A wire network of four cells at flux 1/10 per square

· 1 · ·
2 3 3 4

Equal digits mark the unit squares of one cell, and thin wires follow the cells' outlines. With f = 1/10 flux quanta per square, bound the lowest eigenvalue λ of (−i d/ds − a)², where a is the vector potential along a wire and junctions are Kirchhoff. In a superconductor, λ sets the Little–Parks shift of Tc.

Bounds are rounded outwards (lower ones down, upper ones up). Percentages come from the printed bounds.

From the picture's lower left corner, the junctions are at A(1, 1), B(2, 1), C(3, 1), D(1, 0), E(3, 0). A ring of length P whose flux is δ from an integer costs at least (2πδ/P)². Share out each wire's kinetic energy among rings:

cells enclosed | wires | P | flux | level | share | share×level ≥
1 | AB AB′ | 4 | 1/10 | π²/400 | 1/2 | 0.0123
2 | AD AD′ | 4 | 1/10 | π²/400 | 1/2 | 0.0123
4 | CE CE′ | 4 | 1/10 | π²/400 | 1/2 | 0.0123
3, 4 | AB AD BC CE′ DE | 8 | 3/10 | 9π²/1600 | 1/2 | 0.0277
1, 2, 3 | AB′ AD′ BC CE DE | 10 | 2/5 | 4π²/625 | 1/2 | 0.0315

No wire's shares may exceed 1 in all, and each wire collects share×level from every ring through it. The phase θ is for later.

wire | cells beside it | ℓ | θ = 2πf∫x dy | share used | cost per probability
AB | 1, 3 | 1 | 0 | 1 | 0.0123 + 0.0277 = 0.0400
AB′ | 1 | 3 | −π/5 | 1 | 0.0123 + 0.0315 = 0.0438
AD | 2, 3 | 1 | −π/5 | 1 | 0.0123 + 0.0277 = 0.0400
AD′ | 2 | 3 | 0 | 1 | 0.0123 + 0.0315 = 0.0438
BC | 3 | 1 | 0 | 1 | 0.0277 + 0.0315 = 0.0592
CE | 3, 4 | 1 | −3π/5 | 1 | 0.0123 + 0.0315 = 0.0438
CE′ | 4 | 3 | −4π/5 | 1 | 0.0123 + 0.0277 = 0.0400
DE | 3 | 2 | 0 | 1 | 0.0277 + 0.0315 = 0.0592

The cheapest wire bounds the whole, so λ ≥ 0.0400, set by AB, AD and CE′. From above, London's trial state has constant modulus. If its phase winds (0, 0, 0, 0) times around the cells, its loop currents 2πj obey Kirchhoff's equations, with lengths as resistances and winding − flux as the source:

4j₁ − j₃ = −1/10
4j₂ − j₃ = −1/10
−j₁ − j₂ + 6j₃ − j₄ = −1/5
−j₃ + 4j₄ = −1/10

Thus j = (−8, −8, −11, −8)/210, and Σj×(right side) = 23/1050. Times 4π², over the total length 15, this gives λ ≤ 0.05766. The windings (0, 0, 1, 0) give the next-lowest value, 0.2833.

Solving on each wire gives an exact count. The levels below k² number Σ⌊kℓ/π⌋ plus the negative pivots of the Hermitian matrix with diagonal Σ cot kℓ and off-diagonals −Σexp(iθ)/sin kℓ.

Here every kℓ is below π, so only the pivots count.

k | pivots, A to E | count
0.2393 | 10.5, 6.44, 6.58, 2.40, 0.0020 | 0
0.2394 | 10.5, 6.43, 6.57, 2.40, −0.0012 | 1

The count gives 0.057264 ≤ λ ≤ 0.057313. The rings reach 70% of that upper bound, and London's exceeds it by 0.61%.

The three methods at this and other fields:

flux f | rings' bound, best shares | λ | London's bound | windings
1/12 | 0.0289 | 0.0398 to 0.0399 | 0.0401 | (0, 0, 0, 0)
1/10 | 0.0416 | 0.057264 to 0.057313 | 0.0577 | (0, 0, 0, 0)
1/6 | 0.0747 | 0.151 to 0.152 | 0.161 | (0, 0, 0, 0)
1/4 | 0.104 | 0.166 to 0.167 | 0.173 | (0, 0, 1, 0)
1/3 | 0.0937 | 0.216 to 0.217 | 0.223 | (0, 0, 1, 0)
5/12 | 0.0438 | 0.316 to 0.317 | 0.354 | (0, 0, 1, 0)
1/2 | 0.154 | 0.382 to 0.383 | 0.502 | (0, 0, 1, 1)